Glauber dynamics of the Ising antiferromagnet in a field on the honeycomb lattice with a site on every edge

Every site of the honeycomb lattice with a site on every edge (each corner site has 3 neighbours; each edge site has 2 neighbours) has a spin + or −. A configuration's weight has a factor 1/2 per bond with equal spins and 2 per +. At rate 1 each site is redrawn given the rest. Bound the generator's least nonzero decay rate Δ, for all large periodic systems whose sides are multiples of 6 cells.

All bounds and ranges are rounded outwards (lower limits down, upper ones up). The percentage width comes from the printed bounds.

Dobrushin's bound. A one-site difference between two coupled copies heals at rate 1. It spreads to a neighbour no faster than its influence, the total variation by which it changes that neighbour's law. So Δ ≥ 1 − Σ influence. Throughout, outside neighbours are treated as independent, even if shared or adjacent, which only adds cases. A site's law, as one neighbour (the partner) changes, with one row for each value of its odds:
other neighbours | odds +:− without the partner | P(+) if the partner is +, − | influence
corner site:
++ | 1:2 | 1/5, 1/2 | 3/10
+− | 2:1 | 1/2, 4/5 | 3/10
−− | 8:1 | 4/5, 16/17 | 12/85
edge site:
+ | 1:1 | 1/3, 2/3 | 1/3
− | 4:1 | 2/3, 8/9 | 2/9
Here weighting corner and edge sites 9:7 multiplies each term by the neighbour's weight over the site's, and 1 − max((7/3)·1/3, (18/7)·0.3) gives Δ ≥ 2/9.

Pairs. Minus the generator is a sum H of projectors hₓ = 1 − (conditional average over site x), which commute unless adjacent, so H² ≥ H + Σ{h,h′} over bonds. Also {h,h′} ≥ −c(th + h′/t) for any t > 0, with c the two sites' maximal correlation given the rest. The largest distinct values:
their odds without each other | joint weights | c²
1:2, 1:1 | [[1,2], [4,2]] | 6²/(3·6·5·4) = 1/10
1:2, 4:1 | [[2,1], [8,1]] | 6²/(3·9·10·2) = 1/15
8:1, 1:1 | [[8,16], [2,1]] | 24²/(24·3·10·17) = 4/85
8:1, 4:1 | [[32,16], [8,1]] | 96²/(48·9·40·17) = 8/255
So c ≤ 0.3163. Then weighting corner and edge sites 11:9 multiplies each term by the neighbour's weight over the site's, and 1 − max((27/11)·0.3163, (22/9)·0.3163) gives Δ ≥ 0.223.

The coefficient of h may depend on the other sites, which h leaves alone. An exact check shows {h,h′} + ah + a′h′ ≥ 0 with these a, listed by the site's odds without its partner, for partner +, −:
corner site: 1:2 → 0.24, 0.25; 2:1 → 0.23, 0.3; 8:1 → 0.11, 0.24
edge site: 1:1 → 0.36, 0.46; 4:1 → 0.26, 0.36
Over its bonds, a site's a add up to 3·0.24 = 0.72 amid +++ (corner); 0.25 + 2·0.23 = 0.71 amid ++− (corner); 2·0.3 + 0.11 = 0.71 amid +−− (corner); 3·0.24 = 0.72 amid −−− (corner); 2·0.36 = 0.72 amid ++ (edge); 0.46 + 0.26 = 0.72 amid +− (edge); 2·0.36 = 0.72 amid −− (edge). The largest possible sum is 0.72, so Δ ≥ 0.28.

Clusters. A semidefinite program shares the products in H² among the bonds and the connected sets of k sites, so that each set's Σb{h,h′} + Σah is ≥ 0 for every boundary. Then Δ ≥ 1 − Σa, summed over the sets that contain a site.
k | shapes | boundary cases | Δ ≥ (each a constant) | Δ ≥ (each a depends on the neighbours) | unknowns in the latter | seconds
2 | 1 | 6 | 0.225 | 0.297 | 10 | 0.02
3 | 2 | 18 | 0.275 | 0.312 | 33 | 0.04
4 | 2 | 22 | 0.291 | 0.316 | 48 | 0.06
5 | 3 | 37 | 0.308 | 0.319 | 80 | 0.8
Without the positive products of non-neighbours, k = 5 gives 0.307.

Upper bound. Δ ≤ ⟨H²⟩/⟨H⟩ for any test function. Take Σεₓuₓ, with u = 1, −1 on +, − and ε alternating in sign, of size 4:3 on corner and edge sites. With dₓ = hₓuₓ, the ratio is 1 + 2Σ_bonds Re(ε*ε′)⟨dd′⟩/Σ_sites |ε|²⟨d²⟩. Each average lies between its extremes over all boundary conditions of a surrounding patch:
patch | ⟨d²⟩ corner | ⟨d²⟩ edge | ⟨dd′⟩ | Δ ≤
5 sites (0.01 s) | 0.669 to 0.773 | 0.666 to 0.862 | 0.18 to 0.246 | 0.461
10 sites (0.01 s) | 0.71 to 0.756 | 0.732 to 0.803 | 0.193 to 0.219 | 0.395
14 sites (0.02 s) | 0.73 to 0.751 | 0.746 to 0.793 | 0.2 to 0.216 | 0.367
20 sites (0.4 s) | 0.733 to 0.746 | 0.756 to 0.777 | 0.203 to 0.211 | 0.349
Per cell, the last is 1 + (−144·0.203)/(32·0.746 + 27·0.777). So 0.319 ≤ Δ ≤ 0.349, a width of 8.6% of the upper bound.